A Bose mixture of 4 + 3 particles with masses 1 and 3

In the 3D continuum (ħ = 1), 4 bosons A of mass 1 and 3 bosons B of mass 3 attract through −g/r, with g = 3 for AA, 2 for BB and 1 for AB. Bound the lowest energy E at zero total momentum.

Final and intermediate bounds are rounded outwards (lower ones down, upper ones up). Gaps come from the printed bounds.

1. Sharing the kinetic energy. Give like pairs k = (pᵢ − pⱼ)/2, and unlike ones, with i in A, k = xpᵢ − ypⱼ, where x + y = 1. Each k is conjugate to its pair's separation, so if the kinetic energy is Σ ak², H is a sum of hydrogen atoms, each at least −g²/(4a). Let S and S′ be each species' sum of p², and ±Q its total momentum. Then Σ k² is (4S − Q²)/4 over AA, (3S′ − Q²)/4 over BB, and 3x²S + 4y²S′ + 2xyQ² over AB. Matching the kinetic energy fixes the three a. The best x below comes from a scan.
x = 3/4: (2/13)(4S − Q²)/4 + (2/13)(3S′ − Q²)/4 + (8/39)(27S/16 + S′/4 + 3Q²/8) = S/2 + S′/6,
so E ≥ −(6·3²/(2/13) + 3·2²/(2/13) + 12·1²/(8/39))/4 = −975/8 ≥ −121.9.
x = 2/3: 0.24(4S − Q²)/4 + (8/75)(3S′ − Q²)/4 + 0.195(4S/3 + 4S′/9 + 4Q²/9) = S/2 + S′/6,
so E ≥ −(6·3²/0.24 + 3·2²/(8/75) + 12·1²/0.195)/4 = −10375/104 ≥ −99.8.

2. Local energy. For ψ > 0, E is at least the least Hψ/ψ (Barta). Take a product of e^(−cr) over pairs, with c = μg and μ the reduced mass. Every 1/r cancels, each pair leaves −c²/(2μ), and each angle leaves −w cos θ, with w the product of the corner's two c over its mass. Maximize each triangle's three angles together. With unit vectors eᵢ along the opposite sides, taken round the triangle, Σ wᵢ cos θᵢ = w₁w₂w₃(Σ 1/wᵢ² − |Σ eᵢ/wᵢ|²)/2. Drop the square, unless one 1/w outweighs the other two: then the maximum is on a line, the two larger w less the smallest. Here c = 3/2 for AA, 3 for BB and 3/4 for AB, and the pairs leave −6·(9/4) − 3·3 − 12·(3/8) = −27.
Four triangles AAA: w = 9/4, 9/4, 9/4 give at most 3·(9/4)/2 = 3.375
18 triangles AAB: w = 9/8, 9/8, 3/16 give at most 9/8 + 9/8 − 3/16 ≤ 2.063
Twelve triangles ABB: w = 9/16, 3/4, 3/4 give at most ((3/4)·(3/4)/(9/16) + (3/4)·(9/16)/(3/4) + (3/4)·(9/16)/(3/4))/2 ≤ 1.063
One triangle BBB: w = 3, 3, 3 give at most 3·3/2 = 4.5
So E ≥ −27 − 4·3.375 − 18·2.063 − 12·1.063 − 4.5 ≥ −94.9.

3. Product states. Any state bounds E from above, by −V²/(4T) after the best dilation, where V is its attraction and T its kinetic energy less the centre of mass's. N particles of mass m add N(1/m − 1/13)⟨p²⟩/2 to T. Clouds from e^(−ar) and e^(−br) have ⟨1/r₁₂⟩ = ab(a² + 3ab + b²)/(a + b)³, which is 5a/8 at a = b. For e^(−ar²/2) and e^(−br²/2) it's 2√(ab/(π(a + b))). T is 24/13 of an A's ⟨p²⟩ plus 5/13 of a B's.
With A in e^(−5r) and B in e^(−8r), T = (24/13)·25 + (5/13)·64 = 920/13 and V = 18·5·5/8 + 6·5·8/8 + 12·5·8·(5² + 3·5·8 + 8²)/13³ ≥ 131.91. So E ≤ −131.91²/(4·(920/13)) ≤ −61.4.
With A in e^(−3r²/2) and B in e^(−7r²/2), T = 1.5·((24/13)·3 + (5/13)·7) = 321/26 and V = (2/√π)(18·√(3/2) + 6·√(7/2) + 12·√2.1) ≥ 57.163. So E ≤ −57.163²/(4·(321/26)) ≤ −66.1.

Result: −94.9 ≤ E ≤ −66.1. Relative to the trial state's total binding, 66.1, the gaps are 84.4% (shared kinetic energy at x = 3/4), 51.0% (shared kinetic energy at x = 2/3) and 43.6% (local energy). Alone, each species' energy is at least −N²(N − 1)mg²/16 (Hall–Post), or −27 − 27/2 in all, so mixing gains at least 25.6.

Second case. 4 bosons A of mass 1 and 3 bosons B of mass 3 attract through −g/r, with g = 1 for AA, 1 for BB and 4 for AB.

1. Sharing the kinetic energy.
x = 3/4: (2/13)(4S − Q²)/4 + (2/13)(3S′ − Q²)/4 + (8/39)(27S/16 + S′/4 + 3Q²/8) = S/2 + S′/6,
so E ≥ −(6·1²/(2/13) + 3·1²/(2/13) + 12·4²/(8/39))/4 = −1989/8 ≥ −248.7.
x = 0.8: (3/32)(4S − Q²)/4 + (17/96)(3S′ − Q²)/4 + (325/1536)(1.92S + 0.16S′ + 0.32Q²) = S/2 + S′/6,
so E ≥ −(6·1²/(3/32) + 3·1²/(17/96) + 12·4²/(325/1536))/4 ≥ −247.1.

2. Local energy. Here c = 1/2 for AA, 3/2 for BB and 3 for AB, and the pairs leave −6·(1/4) − 3·(3/4) − 12·6 = −303/4.
Four triangles AAA: w = 1/4, 1/4, 1/4 give at most 3·(1/4)/2 = 0.375
18 triangles AAB: w = 3/2, 3/2, 3 give at most (3·(3/2)/(3/2) + 3·(3/2)/(3/2) + (3/2)·(3/2)/3)/2 = 3.375
Twelve triangles ABB: w = 9, 3/2, 3/2 give at most (9·(3/2)/(3/2) + 9·(3/2)/(3/2) + (3/2)·(3/2)/9)/2 = 9.125
One triangle BBB: w = 3/4, 3/4, 3/4 give at most 3·(3/4)/2 = 1.125
So E ≥ −303/4 − 4·0.375 − 18·3.375 − 12·9.125 − 1.125 = −1989/8 ≥ −248.7.

3. Product states. T is 24/13 of an A's ⟨p²⟩ plus 5/13 of a B's.
With A in e^(−5r) and B in e^(−8r), T = (24/13)·25 + (5/13)·64 = 920/13 and V = 6·5·5/8 + 3·5·8/8 + 48·5·8·(5² + 3·5·8 + 8²)/13³ ≥ 216.39. So E ≤ −216.39²/(4·(920/13)) ≤ −165.4.
With A in e^(−3r²/2) and B in e^(−7r²/2), T = 1.5·((24/13)·3 + (5/13)·7) = 321/26 and V = (2/√π)(6·√(3/2) + 3·√(7/2) + 48·√2.1) ≥ 93.113. So E ≤ −93.113²/(4·(321/26)) ≤ −175.5.

Result: −247.1 ≤ E ≤ −175.5. Relative to the trial state's total binding, 175.5, the gaps are 41.7% (shared kinetic energy at x = 3/4), 40.8% (shared kinetic energy at x = 0.8) and 41.7% (local energy). Alone, each species' energy is at least −N²(N − 1)mg²/16 (Hall–Post), or −3 − 27/8 in all, so mixing gains at least 169.1.

Third case. 4 bosons A of mass 1 and 3 bosons B of mass 3 attract through −g/r, with g = 1 for AA, 3 for BB and 1 for AB.

1. Sharing the kinetic energy.
x = 3/4: (2/13)(4S − Q²)/4 + (2/13)(3S′ − Q²)/4 + (8/39)(27S/16 + S′/4 + 3Q²/8) = S/2 + S′/6,
so E ≥ −(6·1²/(2/13) + 3·3²/(2/13) + 12·1²/(8/39))/4 = −68.25.
x = 0.78: (3074/25921)(4S − Q²)/4 + (4362/25921)(3S′ − Q²)/4 + (16250/77763)(1.8252S + 0.1936S′ + 0.3432Q²) = S/2 + S′/6,
so E ≥ −(6·1²/(3074/25921) + 3·3²/(4362/25921) + 12·1²/(16250/77763))/4 ≥ −67.12.

2. Local energy. Here c = 1/2 for AA, 9/2 for BB and 3/4 for AB, and the pairs leave −6·(1/4) − 3·(27/4) − 12·(3/8) = −105/4.
Four triangles AAA: w = 1/4, 1/4, 1/4 give at most 3·(1/4)/2 = 0.375
18 triangles AAB: w = 3/8, 3/8, 3/16 give at most 3/8 + 3/8 − 3/16 = 0.5625
Twelve triangles ABB: w = 9/16, 9/8, 9/8 give at most 9/8 + 9/8 − 9/16 ≤ 1.688
One triangle BBB: w = 27/4, 27/4, 27/4 give at most 3·(27/4)/2 ≤ 10.13
So E ≥ −105/4 − 4·0.375 − 18·0.5625 − 12·1.688 − 10.13 ≥ −68.27.

3. Product states. T is 24/13 of an A's ⟨p²⟩ plus 5/13 of a B's.
With A in e^(−5r) and B in e^(−13r), T = (24/13)·25 + (5/13)·169 = 1445/13 and V = 6·5·5/8 + 9·5·13/8 + 12·5·13·(5² + 3·5·13 + 13²)/18³ ≥ 143.90. So E ≤ −143.90²/(4·(1445/13)) ≤ −46.57.
With A in e^(−r²/2) and B in e^(−3r²), T = 1.5·(24/13 + (5/13)·6) = 81/13 and V = (2/√π)(6·√(1/2) + 9·√3 + 12·√(6/7)) ≥ 34.913. So E ≤ −34.913²/(4·(81/13)) ≤ −48.90.

Result: −67.12 ≤ E ≤ −48.90. Relative to the trial state's total binding, 48.90, the gaps are 39.6% (shared kinetic energy at x = 3/4), 37.3% (shared kinetic energy at x = 0.78) and 39.6% (local energy). Alone, each species' energy is at least −N²(N − 1)mg²/16 (Hall–Post), or −3 − 243/8 in all, so mixing gains at least 15.52.